An electron and a repulsive charge in a disc with a magnetic field: Temple and Lehmann bounds

In effective atomic units, H = ½(−i∇ + A)² + 1/r acts in the 2D continuum region r < 1.5, with ψ = 0 at r = 1.5. The vector potential A_φ = r describes a uniform field B = 2. States go as e^(imφ). Enclose E, the lowest level with m = 0. Levels are counted within that sector.

Bounds, including intermediate ones, are rounded outwards (lower ones down, upper ones up). Gaps and percentages come from the printed numbers.

If E < ρ ≤ E₂, the second level, then (H − E)(H − ρ) ≥ 0. That gives Temple's E ≥ ⟨H⟩ − variance/(ρ − ⟨H⟩) whenever ⟨H⟩ < ρ. Here ½(m/r + A_φ)² = ½r². Since 1/r + ½r² ≥ 1.5, and the second level without it is at least 6.771, E₂ ≥ 8.271. Rounding down, take ρ = 8.2.

Put r = 1.5x and write the radial function as f(x). On 0 < x < 1,
  Hf = [−16x f″ − 16f′ + (48 + 81x³)f]/(72x).
The measure is x dx, and f needs f(1) = 0. In two dimensions ⟨H²⟩ diverges without the cusp f′(0) = 3f(0), so that is imposed too. The first three basis functions are
  f₁ = 1 + 3x − 4x²,  Hf₁ = 50/9 − (8/3)x + (9/8)x² + (27/8)x³ − (9/2)x⁴
  f₂ = x² − x³,  Hf₂ = −8/9 + (8/3)x − (2/3)x² + (9/8)x⁴ − (9/8)x⁵
  f₃ = x³ − x⁴,  Hf₃ = −2x + (38/9)x² − (2/3)x³ + (9/8)x⁵ − (9/8)x⁶
i, j | ⟨fᵢ, fⱼ⟩ | ⟨fᵢ, Hfⱼ⟩ | ⟨Hfᵢ, Hfⱼ⟩
1, 1 | 37/60 | 22517/10080 | 160519/17920
1, 2 | 23/420 | 4303/20160 | 408409/354816
2, 2 | 1/168 | 71/2240 | 778271/2661120
1, 3 | 1/30 | 599/4320 | 245921/249480
2, 3 | 1/252 | 403/16632 | 1004959/3459456
3, 3 | 1/360 | 961/47520 | 14222561/44478720

Alone, f₁ has ⟨H⟩ = 22517/6216 ≈ 3.622 and variance 1.404. Subtracting 1.404/4.578 ≈ 0.307 gives E ≥ 3.315.
The 2×2 secular equation ε² − 14.0907ε + 37.5825 ≈ 0 has roots 3.5734 and 10.518 (rounded up), so E ≤ 3.5734. Lehmann's vector, which maximizes the Temple bound, is near
  f = 2f₁ − 5f₂ = 2 + 6x − 13x² + 5x³,
  Hf = 140/9 − (56/3)x + (67/12)x² + (27/4)x³ − (117/8)x⁴ + (45/8)x⁵,
with ⟨H⟩ = 110051/30648 ≈ 3.5908 and variance 0.3414. Subtracting 0.3414/4.609 ≈ 0.0741 gives E ≥ 3.5167.
The 3×3 secular equation ε³ − 36.82654ε² + 350.9186ε − 827.2263 ≈ 0 has roots 3.5566, 9.9919 and 23.279 (rounded up), so E ≤ 3.5566. Lehmann's vector is near
  f = 2f₁ + 4f₂ − 7f₃ = 2 + 6x − 4x² − 11x³ + 7x⁴,
  Hf = 68/9 + (58/3)x − (1079/36)x² + (137/12)x³ − (9/2)x⁴ − (99/8)x⁵ + (63/8)x⁶,
with ⟨H⟩ = 260341/73140 ≈ 3.559489 and variance 0.03388. Subtracting 0.03388/4.641 ≈ 0.007300 gives E ≥ 3.55218.

More polynomials close the gap, which is given relative to Δ = E₂ − E ≈ 6.25:
functions | Ritz upper | Temple with Ritz's vector | Lehmann lower | gap/Δ | seconds
1 | 3.63 | 3.31 | 3.31 | 0.051 | 0.002
2 | 3.574 | 3.490 | 3.516 | 0.0093 | 0.003
3 | 3.5566 | 3.5463 | 3.5522 | 7.0e-4 | 0.005
4 | 3.55598 | 3.55545 | 3.55565 | 5.3e-5 | 0.004
6 | 3.55594832 | 3.55594765 | 3.55594790 | 6.7e-8 | 0.008

The lower bound that each floor gives, with three functions (the last is min Hψ/ψ for a polynomial with one node):
floor | ρ | Lehmann
potential's minimum | 8.271 | 3.55230
local energy | 9.8 | 3.55479
At ρ = 8.2, raising the lower bound from 3.5522 to 3.55594790 closes 85% of the 3-function gap.

The sector's lowest level of H + gr² is concave in g, with slope ⟨r²⟩. Local-energy bounds put it above 3.61753 at g = 0.1, above 3.49382 at g = −0.1 and below 3.55595 at g = 0. The two chords give 0.6158 ≤ ⟨r²⟩ ≤ 0.6213.